Building a superpotential for a spiked oscillator, one function at a time

In the continuum in three dimensions, H = −∇² + V(r) (ħ = 1, mass ½), with V(r) = r² + 1/r^(5/2). Bound the lowest level E with ℓ = 0 and with ℓ = 1 by factorizing H. Errors are relative to the kinetic energy.

Bounds are rounded outwards (lower ones down, upper ones up). Errors come from the printed numbers, unless stated otherwise.

For ℓ = 0 and any φ(r), let A = d/dr − 1/r + φ. On reduced radial functions H = A†A + L, where L = V + φ′ + 2φ/r − φ², so E ≥ inf L (Barta), as A†A ≥ 0. If the solution of Au = 0 has a finite norm and energy, it gives the upper bound ⟨L⟩. Maximizing inf L is a convex problem. Of 34 candidate terms, each step adds the one that does best and can be rounded and proved in interval arithmetic, with near ties going to the shorter formula. A few of the others, picked by rank, are compared with it, using unrounded and uncertified optima. The tables give each step's bounds, L at a few radii, and the time to round and prove the lower bound. Errors are measured from the middle of the node count's interval.

1. Alone, r leaves an error of 64%. Using r/√(25 + r²) instead would make it 1.1 times as large, and using r/(25 + r²) instead would make it 1.1 times as large. With φ = 0.8r, L = 1/r^(5/2) + 2.4 + 0.36r² ≥ 3.52, tightest at r ≈ 1.3. Here u = r exp(−0.4r²).
2. Adding 1/r^(5/4) removes 99% of the error. That gain would be 87% as large with 1/r, 56% with r e^(−r²) and 13% with √r. With φ = 0.98r − 10/(13r^(5/4)), L = 69/(169r^(5/2)) − 15/(26r^(9/4)) + 98/(65r^(1/4)) + 2.94 + 0.0396r² ≥ 4.3075, tightest at r ≈ 0.52 and 1.6. Here u = r exp(−40/(13r^(1/4)) − 0.49r²).
3. Adding e^(−2r) removes 89% of the error. That gain would be 76% as large with r e^(−0.25r²), 43% with √r and 21% with 1/r. With φ = 0.9904r − 0.8148/r^(5/4) + 0.246e^(−2r), L = 0.33610096/r^(5/2) − 0.6111/r^(9/4) + 1.61395584/r^(1/4) + 2.9712 + 0.01910784r² + 0.4008816e^(−2r)/r^(5/4) + 0.492e^(−2r)/r − 0.492e^(−2r) − 0.4872768r e^(−2r) − 0.060516e^(−4r) ≥ 4.3162, tightest at r ≈ 1.1 and 1.8.
4. Adding r e^(−0.04r²) removes 44% of the error. That gain would be 94% as large with r/(25 + r²). With φ = 0.9978r − 0.808/r^(5/4) + 0.2083e^(−2r) − 0.00967r e^(−0.04r²), φ′ = 0.9978 + 1.01/r^(9/4) − 0.4166e^(−2r) + 0.0003868(2r² − 25)e^(−0.04r²) and L ≥ 4.31669, tightest at r ≈ 1.0 and 1.9.

A validated node count gives 4.31731168 < E < 4.31731170, with a kinetic energy near 1.25.
step | lower | error | upper | error | L(0.4) | L(0.93) | L(1.4) | L(1.9) | L(3) | time
1 | 3.52 | 64% | 6.18 | 149% | 12.34 | 3.91 | 3.54 | 3.90 | 5.70 | 4 ms
2 | 4.3075 | 0.78% | 4.317384 | 0.0058% | 4.3429 | 4.3198 | 4.3091 | 4.3131 | 4.419 | 20 ms
3 | 4.3162 | 0.089% | 4.3173151 | 0.00027% | 4.3205 | 4.3168 | 4.3164 | 4.3163 | 4.3353 | 50 ms
4 | 4.31669 | 0.050% | 4.3173173 | 0.00045% | 4.31788 | 4.31676 | 4.31690 | 4.31670 | 4.32280 | 80 ms

Refitting without one term multiplies the final unrounded error by 280 (r), 240 (1/r^(5/4)), 12 (e^(−2r)) and 1.7 (r e^(−0.04r²)). At step 3 the dual optimum (uncertified), the lowest-energy distribution that these terms can't rule out, puts probabilities 0.021, 0.478 and 0.501 at r ≈ 0.330, 1.13 and 1.81. Its ⟨r⟩ ≈ 1.45 and ⟨V⟩ ≈ 3.06 compare with the true 1.43 and 3.07.

For ℓ = 1, L = V + φ′ + 4φ/r − φ².

1. Alone, r leaves an error of 13%. Using r/√(25 + r²) instead would make it 1.3 times as large, and using r/(25 + r²) instead would make it 1.7 times as large. With φ = 0.9r, L = 1/r^(5/2) + 4.5 + 0.19r² ≥ 5.29, tightest at r ≈ 1.5. Here u = r² exp(−0.45r²).
2. Adding 1/r^(5/4) removes 98% of the error. That gain would be 87% as large with e^(−r). With φ = 0.997r − 0.372/r^(5/4), L = 0.861616/r^(5/2) − 1.023/r^(9/4) + 0.741768/r^(1/4) + 4.985 + 0.005991r² ≥ 5.5693, tightest at r ≈ 1.2 and 2.4. Here u = r² exp(−1.488/r^(1/4) − 0.4985r²).
3. Adding e^(−r) removes 72% of the error. That gain would be 77% as large with r/(0.25 + r²). With φ = 0.9993r − 0.425/r^(5/4) + 0.114e^(−r), L = 0.819375/r^(5/2) − 1.16875/r^(9/4) + 0.849405/r^(1/4) + 4.9965 + 0.00139951r² + 0.0969e^(−r)/r^(5/4) + 0.456e^(−r)/r − 0.114e^(−r) − 0.2278404r e^(−r) − 0.012996e^(−2r) ≥ 5.5736, tightest at r ≈ 0.87 and 1.5.

A validated node count gives 5.5752519 < E < 5.5752520, with a kinetic energy near 2.23.
step | lower | error | upper | error | L(0.6) | L(1.1) | L(1.6) | L(2.1) | L(3) | time
1 | 5.29 | 13% | 5.626 | 2.3% | 8.15 | 5.52 | 5.30 | 5.49 | 6.27 | 5 ms
2 | 5.5693 | 0.27% | 5.57542 | 0.0075% | 5.691 | 5.5699 | 5.5706 | 5.5697 | 5.5714 | 20 ms
3 | 5.5736 | 0.074% | 5.575273 | 0.00094% | 5.5880 | 5.5739 | 5.5737 | 5.5749 | 5.5774 | 40 ms

At step 3 the dual optimum (uncertified), the lowest-energy distribution that these terms can't rule out, puts probabilities 0.150, 0.822 and 0.028 at r ≈ 0.889, 1.50 and 5.63. Its ⟨r⟩ ≈ 1.52 and ⟨V⟩ ≈ 3.36 compare with the true 1.62 and 3.35.

These factorizations alone put the excitation energy between 1.2562 and 1.2586.